A stack of three layers of electrons and holes

Fermions with the Coulomb interaction fill parallel planes, each with density 1/(πr_s²) and a neutralizing background in that plane, with no tunnelling. In Hartree units, we bound the ground-state energy per particle, ε, for d = 20, 50 and 100.

Layer | Height z | Charge | r_s | Flavours | Principal masses
1 | 0 | −1 | 60 | 6 | 1
2 | d | −1 | 30 | 2 | 1, 9
3 | 2d | 1 | 30 | 2 | 1

Bounds on ε are rounded outwards (lower ones down, upper ones up). Gaps and the trial's gain come from the printed numbers.

A layer with ν flavours has kinetic energy at least t = 1/(ν m r_s²), and its Fermi sea has the exchange energy −8/(3π√ν r_s), with m the masses' geometric mean and exchange reduced by the ellipse. From above, each layer is independently a sea, a polarized sea or a crystal (a polarized determinant of Gaussians on a triangular lattice). Let x be its share of the particles.

Layer | Share x | t | Exchange | Best state | Kinetic | Potential
1 | 1/9 | 0.0000463 | −0.00578 | crystal | 0.00106 | −0.01751
2 | 4/9 | 0.000185 | −0.0186 | crystal | 0.00202 | −0.03470
3 | 4/9 | 0.000556 | −0.0200 | crystal | 0.00308 | −0.03426
So Σxt = 0.00033 and ε ≤ −0.0302.

From below (Onsager, Lieb–Narnhofer), smear each charge of layer i, and its background, over a ball of radius Rᵢ, and let zᵢⱼ be the layers' distances. By Newton's theorem that can only lower repulsion, and leaves attraction alone if Rᵢ + Rⱼ ≤ zᵢⱼ. The smeared energy is positive, once the self-energies 3x/(5R) are added. A sheet's potential is −2πn|z|, so unsmearing the backgrounds costs xᵢ⟨|zᵢⱼ + h − h′| − zᵢⱼ⟩/r_s,j² for each ordered pair of layers, h and h′ being heights in their balls. Within a layer that's 18xR/(35r_s²). For hollow shells 3/5 and 18/35 become 1/2 and 2/3.

d = 20 | 1 | 2 | 3
R | 30 | 10 | 10
R/r_s | 0.50 | 0.33 | 0.33
self-energy | 0.00222 | 0.02667 | 0.02667
own background | 0.00048 | 0.00254 | 0.00254
Opposite charges about touch for 1–3 (30 + 10 ≤ 40) and 2–3 (10 + 10 ≤ 20). The overlap 1–2 (30 + 10 > 20) costs 0.00019. So ε ≥ 0.00033 − 0.05556 − 0.00556 − 0.00019, which certifies −0.0610.

d = 50 | 1 | 2 | 3
R | 52 | 25 | 25
R/r_s | 0.87 | 0.83 | 0.83
self-energy | 0.00128 | 0.01067 | 0.01067
own background | 0.00083 | 0.00635 | 0.00635
Opposite charges about touch for 2–3 (25 + 25 ≤ 50). The overlap 1–2 (52 + 25 > 50) costs 0.00006. So ε ≥ 0.00033 − 0.02262 − 0.01353 − 0.00006, which certifies −0.0359.

d = 100 | 1 | 2 | 3
R | 65 | 32 | 32
R/r_s | 1.1 | 1.1 | 1.1
self-energy | 0.00103 | 0.00833 | 0.00833
own background | 0.00103 | 0.00813 | 0.00813
No two layers' balls overlap. So ε ≥ 0.00033 − 0.01769 − 0.01729, which certifies −0.0347.

ε ≥ | d = 20 | d = 50 | d = 100
equal shells | −0.0565 (R = 10) | −0.0367 (R = 25) | −0.0366 (R = 27)
unequal shells | −0.0537 | −0.0362 | −0.0361
unequal balls | −0.0610 | −0.0359 | −0.0347
best gap/0.0305, the trial's gain over Σxt | 77% | 19% | 15%